Where the heavier nuclei go in HeH₄⁵⁺ as a piece of the face-centred cubic lattice

Sites 1–5 are fixed at (0,0,1), (0,1,0), (0,2,1), (1,2,0) and (2,2,1), in units of 1.6/√2. Arrangement I has He on 1; II has He on 2; III has He on 3. The other sites hold protons. An electron in ℝ³ has H = −½Δ − Σ Zᵢ/rᵢ in atomic units, Zᵢ being the 5 charges and rᵢ its distances to them. How do I, II and III rank by the ground energy E, and by E + U with the nuclear repulsion U?

Bounds are rounded outwards (lower ones down, upper ones up). Differences and the percentage come from the printed bounds.

First, each one's point group, its repulsion, and the upper bound from an atomic orbital exp(−Zᵢrᵢ) on the best site:
I (C₁): U = 6/1.6 + 3/√5.12 + 3/√7.68 + 2/3.2 is in [6.78335, 6.78336]. Site 1 feels the potential 1/1.6 + 1/2.26 + 1/2.77 + 1/3.2 ≈ 1.74, and gives E ≤ −3.73.
II (C₁): U = 8/1.6 + 2/√5.12 + 3/√7.68 + 1/3.2 is in [7.27891, 7.27892]. Site 2 feels the potential 3/1.6 + 1/2.77 ≈ 2.24, and gives E ≤ −4.22.
III (Cs): U = 7/1.6 + 4/√5.12 + 2/√7.68 + 1/3.2 is in [7.17695, 7.17696]. Site 3 feels the potential 2/1.6 + 2/2.26 ≈ 2.13, and gives E ≤ −4.12.

By Lieb's monotonicity theorem, E can't fall if none of the 10 distances shrinks. No matching of equal nuclei does that for any two of I, II and III.

Write E = −k²/2. Relative to −½Δ + k²/2, each k/rᵢ has the eigenvalue 1/n on the nth shell of Sturmians (hydrogen orbitals with exponent k) about its site. Raising these to 1/(N+1) past shell N can only strengthen the attraction, and dropping them only weaken it, so finite matrices enclose E (Birman–Schwinger). The table has these enclosures, and how many of the 3 pairs they order.
N | I | II | III | by E | by E+U | time
2 | [−5.58, −2.61] | [−5.61, −2.94] | [−5.60, −2.88] | 0 | 0 | 30 ms
4 | [−4.21, −3.51] | [−4.53, −3.97] | [−4.45, −3.91] | 0 | 0 | 60 ms
6 | [−3.98, −3.74] | [−4.39, −4.21] | [−4.31, −4.15] | 2 | 0 | 0.2 s
9 | [−3.903, −3.821] | [−4.340, −4.280] | [−4.267, −4.210] | 3 | 0 | 2.7 s

N = 9 leaves open I/II, I/III, II/III in E + U. The ground state is invariant under its point group, and the same shells give a floor ρ under the second invariant level. So an invariant Gaussian trial function with variance σ² has Temple's E ≥ ⟨H⟩ − σ²/(ρ − ⟨H⟩).
I: 565 functions (9.4 s) give E ≤ ⟨H⟩ ≤ −3.869587 and σ² ≤ 9.18×10⁻⁵; with ρ = −3.27, E(I) ≥ −3.869587 − 9.18×10⁻⁵/0.599587 ≥ −3.86975.
II: 565 functions (9.0 s) give E ≤ ⟨H⟩ ≤ −4.316572 and σ² ≤ 0.000139; with ρ = −3.13, E(II) ≥ −4.316572 − 0.000139/1.186572 ≥ −4.31669.
III: 308 functions (5.1 s) give E ≤ ⟨H⟩ ≤ −4.244151 and σ² ≤ 0.000131; with ρ = −3.09, E(III) ≥ −4.244151 − 0.000131/1.154151 ≥ −4.24427.

With the best bounds above, the differences in E are III − II in [0.07230, 0.07254] and I − III in [0.37440, 0.37469]. So II < III < I. The widest enclosure is 0.036% of the least difference between II and I, 0.446822. The differences in E + U are III − I in [0.01890, 0.01921] and II − III in [0.02941, 0.02967]. So I < III < II.